Bounds on He₄H₂⁸⁺ (line, R = 1.25 bohr) carried over from other molecules

Two electrons move in the continuum around fixed nuclei: H(1), He(1), He(2), He(3), He(4) and H(2) lie on a line in that order, with spacing R, where R = 1.25. In atomic units Ĥ = h₁ + h₂ + 1/r₁₂, with h = −∇²/2 − 1/r_H(1) − 2/r_He(1) − 2/r_He(2) − 2/r_He(3) − 2/r_He(4) − 1/r_H(2). Energies omit the nuclear repulsion, 2·2/1.25 + 3·4/1.25 + 2·2/2.5 + 2·4/2.5 + 2·2/3.75 + 4/3.75 + 2·2/5 + 1/6.25 ≈ 20.693. The point group is D∞h, of whose rotations about the z axis only multiples of 45° are used to sort the states. How well do certified results for other charges and sizes bound the energy E of its lowest singlet and triplet, with no new integral?

Bounds are rounded outwards (lower ones down, upper ones up), with L/κ and its weighted sum rounded down. Percentages come from the printed numbers.

Let another molecule have the certified lower bound L, and fit on some of these centres when enlarged κ times. Scaling gives κT − ΣZ/r + 1/r₁₂ ≥ L/κ with its charges Z, where T is the kinetic energy. Averaging over equivalent placings shares those charges out. From a library of solved molecules of comparable charge and size, a linear program picks some, with weights w that use no more repulsion than Ĥ has (Σw ≤ 1), and leave a share t = 1 − Σwκ ≥ 0 of T. If charges totalling z are still missing, they and tT are bounded like a hydrogenic atom, which costs z²/t for singlets and 5z²/(8t) for triplets. Then E is at least Σ wL/κ less that cost. Each row names a molecule, its charges and the centres that it is put on, and κ is the first two centres' distance here over that in the molecule (rounded up if irrational).

singlets of diatomics | L | κ | Z at H(1) | Z at He(1) | Z at He(2) | L/κ | w
C₂¹⁰⁺ (6, 6) on H(1), He(1) | −44.857 | 1.25/1.25 = 1 | 3 | 3 | 0 | −44.857 | 1/6
C₂¹⁰⁺ (6, 6) on He(1), He(2) | −44.857 | 1.25/1.25 = 1 | 0 | 3 | 3 | −44.857 | 5/18
N₂¹²⁺ (7, 7) on H(1), He(2) | −57.682 | 2.5/1.5 = 5/3 | 3.5 | 0 | 3.5 | −34.610 | 1/7
N₂¹²⁺ (7, 7) on He(1), He(3) | −57.682 | 2.5/1.5 = 5/3 | 0 | 3.5 | 3.5 | −34.610 | 4/21
weighted sum |  | 1 | 1 | 2 | 2 | −31.4732 | 7/9

No charge is missing, so E ≥ −31.4732.

singlets of up to five centres | L | κ | Z at H(1) | Z at He(1) | Z at He(2) | L/κ | w
He₅⁸⁺ (2, 2, 2, 2, 2) on H(1), He(1), He(2), He(3), He(4) | −13.269 | 1.25/1.25 = 1 | 1 | 2 | 2 | −13.269 | 1
weighted sum |  | 1 | 1 | 2 | 2 | −13.2690 | 1

No charge is missing, so E ≥ −13.2690.

singlets of up to six centres | L | κ | Z at H(1) | Z at He(1) | Z at He(2) | L/κ | w
He₄⁶⁺ (2, 2, 2, 2) on He(1), He(2), He(3), He(4) | −11.677 | 1.25/1.25 = 1 | 0 | 2 | 2 | −11.677 | 0.5
He₆¹⁰⁺ (2, 2, 2, 2, 2, 2) on H(1), He(1), He(2), He(3), He(4), H(2) | −14.572 | 1.25/1.25 = 1 | 2 | 2 | 2 | −14.572 | 0.5
weighted sum |  | 1 | 1 | 2 | 2 | −13.1245 | 1

No charge is missing, so E ≥ −13.1245. From above, the library's best singlet trial function for this shape, that of He₆¹⁰⁺ (2, 2, 2, 2, 2, 2) on H(1), He(1), He(2), He(3), He(4), H(2), with κ = 1, has T ≤ 4.002, 1/r₁₂ ≤ 0.640 and Σ1/r ≥ 0.784 at H(1)/H(2), 1.611 at He(1)/He(4) and 2.407 at He(2)/He(3), so E ≤ 4.002 + (0.640 − 2·0.784 − 4·1.611 − 4·2.407) ≤ −12.998.

triplets of diatomics | L | κ | Z at H(1) | Z at He(1) | Z at He(2) | L/κ | w
C₂¹⁰⁺ (6, 6) on H(1), He(1) | −44.837 | 1.25/1.25 = 1 | 3 | 3 | 0 | −44.837 | 1/6
C₂¹⁰⁺ (6, 6) on He(1), He(2) | −44.837 | 1.25/1.25 = 1 | 0 | 3 | 3 | −44.837 | 5/18
N₂¹²⁺ (7, 7) on H(1), He(2) | −57.681 | 2.5/1.5 = 5/3 | 3.5 | 0 | 3.5 | −34.609 | 1/7
N₂¹²⁺ (7, 7) on He(1), He(3) | −57.681 | 2.5/1.5 = 5/3 | 0 | 3.5 | 3.5 | −34.609 | 4/21
weighted sum |  | 1 | 1 | 2 | 2 | −31.4639 | 7/9

No charge is missing, so E ≥ −31.4639.

triplets of up to five centres | L | κ | Z at H(1) | Z at He(1) | Z at He(2) | L/κ | w
He₅⁸⁺ (2, 2, 2, 2, 2) on H(1), He(1), He(2), He(3), He(4) | −13.024 | 1.25/1.25 = 1 | 1 | 2 | 2 | −13.024 | 1
weighted sum |  | 1 | 1 | 2 | 2 | −13.0240 | 1

No charge is missing, so E ≥ −13.0240.

triplets of up to six centres | L | κ | Z at H(1) | Z at He(1) | Z at He(2) | L/κ | w
He₄⁶⁺ (2, 2, 2, 2) on He(1), He(2), He(3), He(4) | −11.301 | 1.25/1.25 = 1 | 0 | 2 | 2 | −11.301 | 0.5
He₆¹⁰⁺ (2, 2, 2, 2, 2, 2) on H(1), He(1), He(2), He(3), He(4), H(2) | −14.403 | 1.25/1.25 = 1 | 2 | 2 | 2 | −14.403 | 0.5
weighted sum |  | 1 | 1 | 2 | 2 | −12.8520 | 1

No charge is missing, so E ≥ −12.8520. From above, the library's best triplet trial function for this shape, that of He₆¹⁰⁺ (2, 2, 2, 2, 2, 2) on H(1), He(1), He(2), He(3), He(4), H(2), with κ = 1, has T ≤ 4.336, 1/r₁₂ ≤ 0.444 and Σ1/r ≥ 0.856 at H(1)/H(2), 1.805 at He(1)/He(4) and 2.133 at He(2)/He(3), so E ≤ 4.336 + (0.444 − 2·0.856 − 4·1.805 − 4·2.133) ≤ −12.684.

Solving this system directly shows the losses. In brackets is each bound's distance from the direct upper bound, relative to the ionization energy (the ion's ground energy, from a separate trial function, less this level's upper bound: −6.994 + 13.086 = 6.092 for ¹Σg⁺, −6.994 + 12.801 = 5.807 for ³Σu⁺):

spin | direct enclosure | direct, without electron repulsion | carried lower bounds | carried upper bound
singlet | [−13.086469, −13.086338] | −13.996 (15%) | −31.4732 (302%), −13.2690 (3.0%), −13.1245 (0.63%) | −12.998 (1.5%)
triplet | [−12.8010877, −12.8010038] | −13.345 (9.4%) | −31.4639 (321%), −13.0240 (3.8%), −12.8520 (0.88%) | −12.684 (2.0%)

The carried bounds alone put the triplet at least 0.1460 above the singlet.